Bounds on the strength of the ¹A₁ → ¹B₂ line of [NH₂CHCHCHNH₂]⁺

C₃H₇N₂⁺ is the planar all-trans zigzag NH₂–CH–CH–CH–NH₂, numbered 1 to 5 in that order. Its chain bonds lie in the yz plane at ±30° to +y, with the even atoms towards +z, and all its angles are 120°. Its bonds, and their symmetric copies, are N1–C2 = 1.33, C2–C3 = 1.40, N–H = 1.01 and C–H = 1.09 Å. Ĥ is the Coulomb Hamiltonian of 6 π electrons (32 more are frozen) in 5 orbitals: π₁² π₂² π₃² of Hartree–Fock (RHF) in cc-pVDZ, and the 2 virtual π combinations closest to the STO-3G space. Its rounded integrals define a finite-basis problem, not the continuum one. Energies are in mEh, with totals counted from E(RHF) = −226.386 Eh. The Fock levels are π₁ −722 (24% each on N1 and N5), π₂ −682 (38% each on N1 and N5), π₃ −506 (48% on C3), π₄ −19 (38% each on C2 and C4) and π₅ 172 (37% on C3). Percentages are uncertified weights of orbitals on atoms and, below, of vectors in excitations i → a of the RHF determinant (only the largest are listed). The active orbitals are then relaxed to minimize the mean energy of the two states below (CASSCF), and keep their names.

ψ₀ is the lowest of 28 ¹A₁ states and ψ₁ the lowest of 22 ¹B₂ states (in C₂v), ω above it. Bound T = |⟨ψ₁|Σy|ψ₀⟩|, with the sum over electrons, in bohr, and this component's oscillator strength f = ⅔ωT² (ω in Eh), given sharp floors under the next level of each symmetry. The trial pairs φ₀, φ₁ start from the determinant with RHF's occupations and its best combination of single excitations (rank 0/1), and are improved by the Ritz method in their Krylov spaces. Bounds are rounded outwards. Widths are taken from the printed bounds; other table entries, intermediate steps and diagnostics use unrounded values.

As an exception, the bounds on f come from the printed ones on T and ω. The sines s₀ and s₁ and the margin e are rounded up, and the percentage after “at least” down.

ψ₁ is 86% π₃ → π₄ and 5.3% π₃² → π₄ π₅. The second levels, rounded down and proved by untimed Cholesky factorizations, are β = 286 for ¹A₁ (35% π₂ → π₄) and 323 for ¹B₂ (63% π₁ → π₄). Filling the highest eigenvalues of y in these orbitals, 4.5, 2.27 and 0, with 6 electrons gives ‖Σy‖ ≤ 13.6.

A trial state with mean energy E and spread σ is within an angle tan θ ≤ σ/(β − E) of its target; call the resulting sines s₀ and s₁. Let t = |⟨φ₁|Σy|φ₀⟩|, and let Δ_j = √(‖Σy φ_j‖² − t²) be the size of whatever else the operator makes of φ_j. Splitting each ψ along and across its φ, Cauchy–Schwarz puts T within e = s₁Δ₀ + s₀Δ₁ + s₀s₁‖Σy‖ of t cos θ₀ cos θ₁.

At Krylov 2, tan θ₀ ≤ 44.83/(286 + 26.7) and tan θ₁ ≤ 78.26/(323 − 169.1), so s₀ = 0.142 and s₁ = 0.454. There t = 2.769, Δ₀ = 0.594 (75% π₁ → π₄ and 14% π₂ → π₅) and Δ₁ = 3.33 (37% π₃² → π₄² and 21% π₂ → π₄). So e = 0.454×0.594 + 0.142×3.33 + 0.142×0.454×13.6 ≈ 1.62, and T lies between 0.8824×2.769 − e and 2.769 + e, in [0.8, 4.4]. Temple's corrections σ²/(β − E) are 6.43 and 39.8, which put ω in [155, 203] about E₁ − E₀ = 195.8.
trial pair | dimensions | ms | t | Δ₀ | Δ₁ | s₀ | s₁ | T | ω | f
rank 0/1 | 1/3 | 0.4 | 2.873 | 0.591 | 3.99 | 0.493 | 0.950 | [0, 12] | [−443, 338] | ≤ 33
Krylov 2 | 2/2 | 0.4 | 2.769 | 0.594 | 3.33 | 0.142 | 0.454 | [0.8, 4.4] | [155, 203] | [0, 2.7]
Krylov 4 | 4/4 | 0.9 | 2.825 | 0.618 | 3.10 | 0.0469 | 0.102 | [2.53, 3.10] | [190.2, 192.7] | [0.81, 1.24]
Krylov 6 | 6/6 | 1 | 2.853 | 0.623 | 3.09 | 0.00961 | 0.0417 | [2.78, 2.92] | [191.53, 191.85] | [0.98, 1.10]
Krylov 8 | 8/8 | 2 | 2.857 | 0.593 | 3.11 | 0.00216 | 0.0127 | [2.841, 2.872] | [191.714, 191.743] | [1.031, 1.055]

At Krylov 8, 51% of e comes from the upper state's angle alone; the upper state is 161 below its β, and the lower one 315. T's interval, of first order in the errors, is 1.1% of its middle wide, while ω's, of second order, is 0.015%. This space has no diffuse or outer correlating orbitals, so the real line can lie far from the model's. The starting pair gives f = 1.36, at least 28% too high.

Varying C2–C3, with new orbitals, Krylov 8 gives:
C2–C3 | upper state | s₀ | s₁ | T | ω
1.20 Å | 88% π₃ → π₄ | 0.00144 | 0.0121 | [2.741, 2.758] | [229.998, 230.025]
1.40 Å | 86% π₃ → π₄ | 0.00216 | 0.0127 | [2.841, 2.872] | [191.714, 191.743]
1.50 Å | 85% π₃ → π₄ | 0.00249 | 0.0103 | [2.866, 2.900] | [171.884, 171.904]
1.70 Å | 84% π₃ → π₄ and 11% π₃² → π₄ π₅ | 0.00243 | 0.00503 | [2.904, 2.931] | [138.166, 138.174]

The energy ω falls at each step from 1.20 Å to 1.70 Å.